Finite-size gap criteria for a 6-state chain with a matrix-product ground state

On an infinite chain with the states |0⟩, |1⟩, |2⟩, |3⟩, |4⟩, |5⟩, Ω has amplitudes ⋯A(s₁)A(s₂)⋯, where
A(0) = [[0,1,0], [0,0,2], [0,0,0]]
A(1) = [[0,0,0], [0,0,0], [1,0,0]]
A(2) = [[1,0,0], [0,1,0], [0,0,1]]
A(3) = [[1,0,0], [0,2,0], [0,0,1]]
A(4) = [[0,0,1], [0,0,0], [0,0,0]]
A(5) = [[0,0,0], [2,0,0], [0,1,0]]
In H = Σhᵢ, each h projects 2 adjacent sites on the kernel of their density matrix in Ω. Bound the bulk gap Δ.

All bounds are rounded outwards (lower ones down, upper ones up). The factor after “at least” comes from the printed bounds, and is rounded down.

The entries of A(s₁)A(s₂) give the 2-site states that occur in Ω:
(1,1): 2|05⟩ + |22⟩ + |23⟩ + |32⟩ + |33⟩ + |41⟩
(1,2): |02⟩ + 2|03⟩ + |20⟩ + |30⟩ + |45⟩
(1,3): 2|00⟩ + |24⟩ + |34⟩ + |42⟩ + |43⟩
(2,1): 2|01⟩ + 2|25⟩ + 4|35⟩ + 2|52⟩ + 2|53⟩
(2,2): 2|05⟩ + |22⟩ + 2|23⟩ + 2|32⟩ + 4|33⟩ + 2|50⟩
(2,3): 2|02⟩ + 2|03⟩ + 2|20⟩ + 4|30⟩ + 2|54⟩
(3,1): |12⟩ + |13⟩ + |21⟩ + |31⟩ + 2|55⟩
(3,2): |10⟩ + |25⟩ + |35⟩ + |52⟩ + 2|53⟩
(3,3): |14⟩ + |22⟩ + |23⟩ + |32⟩ + |33⟩ + 2|50⟩
They span 9 of 36 dimensions. Products of length 2 span all 3×3 matrices and 3 sites have exactly 9 zero-energy states. So on any longer stretch those differ only by their end indices, and Ω is the infinite chain's only one. The range of h is the orthogonal complement, spanned by these orthogonal vectors (squared norms in brackets):
φ₁ = |04⟩ (1); φ₂ = |11⟩ (1); φ₃ = |15⟩ (1); φ₄ = |40⟩ (1); φ₅ = |44⟩ (1); φ₆ = |51⟩ (1)
φ₇ = |24⟩ − |34⟩ (2); φ₈ = |42⟩ − |43⟩ (2); φ₉ = |00⟩ − |24⟩ − |34⟩ (3); φ₁₀ = 2|00⟩ + |24⟩ + |34⟩ − 3|42⟩ − 3|43⟩ (24)
φ₁₁ = |25⟩ − |52⟩ (2); φ₁₂ = |01⟩ − |10⟩ − |35⟩ + |53⟩ (4); φ₁₃ = |01⟩ + |10⟩ + |25⟩ − |35⟩ + |52⟩ − |53⟩ (6); φ₁₄ = 5|01⟩ + 5|10⟩ − 4|25⟩ + |35⟩ − 4|52⟩ + |53⟩ (84)
φ₁₅ = |02⟩ − |20⟩ (2); φ₁₆ = |02⟩ − |03⟩ + |20⟩ − |54⟩ (4); φ₁₇ = |03⟩ − 2|45⟩ − |54⟩ (6); φ₁₈ = 3|02⟩ + |03⟩ + 3|20⟩ − 6|30⟩ − 2|45⟩ + 5|54⟩ (84)
φ₁₉ = |23⟩ − |32⟩ (2); φ₂₀ = |05⟩ − |23⟩ − |32⟩ + |50⟩ (4); φ₂₁ = |05⟩ + 2|14⟩ − 2|41⟩ − |50⟩ (10); φ₂₂ = |05⟩ − 2|14⟩ + |23⟩ + |32⟩ − 2|33⟩ − 2|41⟩ + |50⟩ (16); φ₂₃ = 7|05⟩ + 10|14⟩ − 32|22⟩ + 7|23⟩ + 7|32⟩ − 6|33⟩ + 10|41⟩ + 7|50⟩ (1456)
φ₂₄ = |12⟩ − |13⟩ (2); φ₂₅ = |21⟩ − |31⟩ (2); φ₂₆ = |12⟩ + |13⟩ − |55⟩ (3); φ₂₇ = |12⟩ + |13⟩ − 3|21⟩ − 3|31⟩ + 2|55⟩ (24)

H² is H plus anticommutators, and only those of overlapping terms can be negative. Projectors obey {h₁,h₂} ≥ −c(h₁ + h₂), where c² is the largest eigenvalue x < 1 of h₁h₂. Its distinct blocks with such an x above 0, with the inner products of the unnormalized vectors:
On the 16 states connected to |000⟩ h₁ and h₂ have ranks 13 and 13; (x − 1)¹⁰(3136x³ − 1936x² + 88x − 1) = 0; x = 0.569
On the 38 states connected to |001⟩ h₁ and h₂ have ranks 26 and 26; x = 0.768
On the 27 states connected to |002⟩ h₁ and h₂ have ranks 20 and 20; x = 0.528
φ₄|0⟩, φ₅|2⟩, φ₅|3⟩, φ₇|4⟩, φ₈|4⟩, φ₉|4⟩, φ₁₀|4⟩ against |0⟩φ₁, |2⟩φ₅, |3⟩φ₅, |4⟩φ₇, |4⟩φ₈, |4⟩φ₉, |4⟩φ₁₀: [[0,0,0,0,0,1,2], [0,0,0,0,1,0,−3], [0,0,0,0,−1,0,−3], [0,1,−1,0,0,0,0], [0,0,0,2,0,0,0], [1,−1,−1,0,0,0,0], [2,1,1,0,0,6,−6]]; (16x − 1)(x − 1)⁶ = 0; x = 1/16
On the 33 states connected to |005⟩ h₁ and h₂ have ranks 23 and 23; x = 0.755
So c ≤ 0.877: H² ≥ (1 − 2c)H has coefficient −0.754 and fails.

Finite-size criteria. Let εₘ be the least nonzero level of m consecutive terms. Here ε₃ ≥ 0.0801, so for weights wⱼ the translates of (Σwⱼhⱼ)² sum to at least ε₃(Σwⱼ)²H/3, by Cauchy–Schwarz. That sum counts the products of terms n apart with weight qₙ = Σwⱼwⱼ₊ₙ. Compared with q₁H², it lacks only products of commuting terms, which are ≥ 0, and h² = h bounds its excess.
Knabe's flat weights: w = (1, 1, 1), q = (3, 2, 1), so 2H² + H ≥ (3²/3)·0.0801H, which is empty unless ε₃ > 1/3.
Gosset and Mozgunov's j(m + 1 − j): w = (3, 4, 3), q = (34, 24, 9), so 24H² + 10H ≥ (10²/3)·0.0801H, which is empty unless ε₃ > 3/10.

The transfer map E(X) = ΣA(s)XA(s)ᵀ is [[2,1,1], [4,5,4], [1,1,2]] on X₁₁,X₂₂,X₃₃, [[3,2], [2,3]] on X₁₂,X₂₃ (likewise transposed) and 2 on X₁₃ (likewise transposed). From (x − 1)⁴(x − 2)²(x − 5)²(x − 7) = 0 its top eigenvalue is λ = 7, with left eigenvector L = diag(1, 1, 1) and right R = diag(1, 4, 1). The next in modulus is 5, so the correlation length is 2.97.

Upper bound. Superpose, with phases zˣ = e^(ikx), the states in which site x has B in place of A, where B(0) = 2e₁₁ + 4e₂₂ − 2e₃₃, B(1) = 0, B(2) = 2e₂₁ + e₃₂, B(3) = 4e₂₁, B(4) = 2e₁₂, B(5) = 0 in matrix units eᵢⱼ. A term of H feels only the copies with B under it, and each φ with N ≠ 0 contributes:
φ | N = ⟨φ|BA + zAB⟩ | tr(N†LNR)/‖φ‖²
φ₁ | 2e₁₃ | 4
φ₄ | (4−2z)e₁₃ | 20 − 16 cos k
φ₇ | −2e₂₃ | 2
φ₈ | (−2+z)e₁₂ | 10 − 8 cos k
φ₉ | 2e₁₂ + (2−4z)e₂₃ | 12 − (16/3) cos k
φ₁₀ | (−14+9z)e₁₂ + (22−8z)e₂₃ | 69 − (170/3) cos k
φ₁₁ | (2−2z)e₃₁ | 4 − 4 cos k
φ₁₂ | (−2+2z)e₃₁ | 2 − 2 cos k
φ₁₄ | (−18+6z)e₃₁ | 30/7 − (18/7) cos k
φ₁₅ | 2e₁₁ + (2−2z)e₂₂ + (−4+2z)e₃₃ | 28 − 24 cos k
φ₁₆ | (−2+2z)e₂₂ + (2−2z)e₃₃ | 10 − 10 cos k
φ₁₇ | (−6+4z)e₁₁ + (8−4z)e₂₂ − 2e₃₃ | 188/3 − (152/3) cos k
φ₁₈ | 4ze₁₁ + (2−10z)e₂₂ + (−2+6z)e₃₃ | 118/21 − (46/21) cos k
φ₁₉ | −2e₂₁ + (2−z)e₃₂ | 12 − 8 cos k
φ₂₀ | (2−4z)e₂₁ + (−4+3z)e₃₂ | 30 − 28 cos k
φ₂₁ | (8−4z)e₂₁ − 2e₃₂ | 48/5 − (32/5) cos k
φ₂₂ | (6−4z)e₂₁ + ze₃₂ | 7/2 − 3 cos k
φ₂₃ | (10−28z)e₂₁ + (−32+23z)e₃₂ | 887/182 − (31/7) cos k
The sum 293.55 − (8094/35) cos k, over λ²tr(LR) = 294, is the energy per site: 0.2119 at k = 0. Copies 0,1,2,3 sites apart overlap by 8/3, 44/49, 638/1029, 0.440, and the Fourier sum of all overlaps is the squared norm per site, 79/9. So Δ ≤ 0.0242. The single mode Σₓe^(ikx)(Oₓ − ⟨O⟩)Ω with O = |3⟩⟨0| and k = 0 gives 0.195. Optimizing B on 1, 2 sites (45, 270 parameters, 0.2 s) gives Δ ≤ 0.0230, 0.0211 at k = 0.

The lower bounds from each length follow, but no length makes a finite-size criterion positive. A semidefinite program also looks for a γ for which H² − γH splits into positive m-term pieces and positive distant products, so Δ ≥ γ.
m | largest matrix | εₘ ≥ | unknowns in the program | γ | seconds
2 | 38 | 0.1237 | 61 | fails (≈ −0.39) | 0.09
3 | 196 | 0.0801 | 2678 | fails (≈ −0.016) | 10

So Δ ≤ 0.0211, and none of these lower bounds is positive. The level ε₃ exceeds Δ by a factor of at least 3.7.